Three lower bounds compared for a cosh-type well in four-dimensional hyperbolic space

(a) A particle in four-dimensional hyperbolic space of curvature −1 has H = −∇² + V with V = 2 cosh²r − 16 sech²r (ħ²/2m = 1), where r is the distance from a fixed point. E₀ is its lowest energy. Bound E₀ by a solvable potential, by a factorization and by Temple's inequality.
(b) As in (a), with V = 4 cosh²r − 16 sech²r.

Bounds are rounded outwards (lower ones down, upper ones up), and energy variances are rounded up. Gaps, percentages and ratios of misses come from the rounded numbers as printed.

(a) The ground state has no node, so work among radial states. Here ∇²ψ = ψ″ + 3ψ′ coth r, with weight sinh³r. Put y = sech²r ∈ (0, 1], so that y′ = −2y tanh r, tanh²r = 1 − y and V = 2/y − 16y.

The Pöschl–Teller potential V₀ = −208y/9 has levels eₙ = 9/4 − (17/6 − 2n)² for n < 17/12, and a continuum from 9/4. Since
  y(V − V₀ − 15/2) = 2 − 15y/2 + 64y²/9 = (64/9)(y − 135/256)² + 23/1024 ≥ 0
min–max gives E₀ ≥ −52/9 + 15/2 = 31/18.

For real W(r), integrating ‖ψ′ + Wψ‖² by parts gives H = A†A + U, with A = d/dr + W and U = V + div W − W², where div W = W′ + 3W coth r. As A†A ≥ 0, E₀ ≥ inf U, and a number lies under U if the difference can be written with no negative term. With W = (a + by + ky²) tanh r, U = 2/y + 3a − a² + (a² − 2ab + a + b − 16)y + (2ab − 2ak − b² + 3b − k)y² + (2ak + b² − 2bk + 5k)y³ + (2bk − k²)y⁴ + k²y⁵, and inf U is largest near a = 5.53, b = −2.85 and k = 1.50. For W = (111/20 − 29y/10 + 3y²/2) tanh r,
  div W = 333/20 + 53y/20 − 51y²/5 + 15y³/2 and W² = 12321/400 − 25197y/400 + 229y²/4 − 844y³/25 + 219y⁴/20 − 9y⁵/4
  U = 2/y − 5661/400 + 19857y/400 − 1349y²/20 + 2063y³/50 − 219y⁴/20 + 9y⁵/4
  y(U − 113/50) = 2 − 1313y/80 + 19857y²/400 − 1349y³/20 + 2063y⁴/50 − 219y⁵/20 + 9y⁶/4 = (y − 4/5)²[(y − 2/5)²[(9/4)(y − 37/30)² + 307/80] + 16(y − 7/20)² + 1/400 + 23y/500] + 9/15625 + 503y/50000 ≥ 0
so E₀ ≥ 113/50 = 2.26.

Let E₁ be the next level in this sector. The Pöschl–Teller potential V₀ = −30y has levels eₙ = 9/4 − (7/2 − 2n)² for n < 7/4, and a continuum from 9/4. Since
  y(V − V₀ − 21/2) = 2 − 21y/2 + 14y² = 14(y − 3/8)² + 1/32 ≥ 0
min–max gives E₁ ≥ 21/2. If E₁ ≥ ρ, then (H − E₀)(H − ρ) ≥ 0, so a state of mean energy η < ρ and variance σ² gives Temple's bounds η − σ²/(ρ − η) ≤ E₀ ≤ η.

For ψ = (1 − y/2)φ with φ = (sech r)^(11/2), (H − 2)ψ = (2/y − 67/4 + 301y/8 − 191y²/8)φ. Averaging over the normalized φ², ⟨yⁿ⁺¹⟩/⟨yⁿ⟩ = (n + 4)/(n + 6), so ⟨1/y²⟩ = 10/3, ⟨1/y⟩ = 5/3, ⟨y⟩ = 2/3, ⟨y²⟩ = 10/21, ⟨y³⟩ = 5/14 and ⟨y⁴⟩ = 5/18. Then
  ‖ψ‖² = ⟨1 − y + y²/4⟩ = 1 − 2/3 + 5/42 = 19/42
  (ψ, (H − 2)ψ) = ⟨2/y − 71/4 + 46y − 683y²/16 + 191y³/16⟩ = 10/3 − 71/4 + 92/3 − 3415/168 + 955/224 = 125/672
  ‖(H − 2)ψ‖² = ⟨4/y² − 67/y + 6897/16 − 21695y/16 + 141789y²/64 − 57491y³/32 + 36481y⁴/64⟩ = 40/3 − 335/3 + 6897/16 − 21695/24 + 236315/224 − 41065/64 + 182405/1152 = 3593/8064
so η = 2 + (125/672)/(19/42) = 733/304 and σ² = (3593/8064)/(19/42) − (125/304)² < 0.816. Thus E₀ ≥ 733/304 − 0.816/(21/2 − 733/304) > 2.310.

So 2.310 ≤ E₀ ≤ 2.412, a gap of 0.62% of the zero-point energy (16.4). Numerically (uncertified) E₀ ≈ 2.3839. On the same scale the lower bounds 1.722, 2.260 and 2.310 miss it by 4.0%, 0.76% and 0.45%, and the upper by 0.17%. Here Temple's inequality comes 0.1239/0.0739 ≈ 1.7 times closer than the factorization.

(b) Put y = sech²r ∈ (0, 1], so that y′ = −2y tanh r, tanh²r = 1 − y and V = 4/y − 16y.

The Pöschl–Teller potential V₀ = −99y/4 has levels eₙ = 9/4 − (3 − 2n)² for n < 3/2, and a continuum from 9/4. Since
  y(V − V₀ − 59/5) = 4 − 59y/5 + 35y²/4 = (35/4)(y − 118/175)² + 19/875 ≥ 0
min–max gives E₀ ≥ −27/4 + 59/5 = 101/20.

With W = (a + by + ky²) tanh r, U = 4/y + 3a − a² + (a² − 2ab + a + b − 16)y + (2ab − 2ak − b² + 3b − k)y² + (2ak + b² − 2bk + 5k)y³ + (2bk − k²)y⁴ + k²y⁵, and inf U is largest near a = 6.66, b = −4.13 and k = 2.04. For W = (33/5 − 4y + 2y²) tanh r,
  div W = 99/5 + 13y/5 − 14y² + 10y³ and W² = 1089/25 − 2409y/25 + 476y²/5 − 292y³/5 + 20y⁴ − 4y⁵
  U = 4/y − 594/25 + 2074y/25 − 546y²/5 + 342y³/5 − 20y⁴ + 4y⁵
  y(U − 291/50) = 4 − 1479y/50 + 2074y²/25 − 546y³/5 + 342y⁴/5 − 20y⁵ + 4y⁶ = (y − 9/20)²[(y − 3/4)²[4(y − 13/10)² + 1411/50] + (57/800 − 3y/250)] + 181/160000 + 249y/50000 + y²/64 ≥ 0
so E₀ ≥ 291/50 = 5.82.

The Pöschl–Teller potential V₀ = −42y has levels eₙ = 9/4 − (9/2 − 2n)² for n < 9/4, and a continuum from 9/4. Since
  y(V − V₀ − 61/3) = 4 − 61y/3 + 26y² = 26(y − 61/156)² + 23/936 ≥ 0
min–max gives E₁ ≥ −4 + 61/3 = 49/3.

For ψ = φ = (sech r)^(11/2), (H + 55/4)ψ = (4/y + 79y/4)φ. Averaging over the normalized φ², ⟨yⁿ⁺¹⟩/⟨yⁿ⟩ = (n + 4)/(n + 6), so ⟨1/y²⟩ = 10/3, ⟨1/y⟩ = 5/3, ⟨y⟩ = 2/3 and ⟨y²⟩ = 10/21. Then
  (ψ, (H + 55/4)ψ) = ⟨4/y + 79y/4⟩ = 20/3 + 79/6 = 119/6
  ‖(H + 55/4)ψ‖² = ⟨16/y² + 158 + 6241y²/16⟩ = 160/3 + 158 + 31205/168 = 66709/168
so η = −55/4 + 119/6 = 73/12 and σ² = 66709/168 − (119/6)² = 1873/504. Thus E₀ ≥ 73/12 − (1873/504)/(49/3 − 73/12) = 59107/10332 > 5.720.

So 5.820 ≤ E₀ ≤ 6.084, a gap of 1.5% of the zero-point energy (18.0). Numerically (uncertified) E₀ ≈ 5.9527. On the same scale the lower bounds 5.050, 5.820 and 5.720 miss it by 5.0%, 0.74% and 1.3%, and the upper by 0.73%. Here the factorization comes 0.2327/0.1327 ≈ 1.8 times closer than Temple's inequality.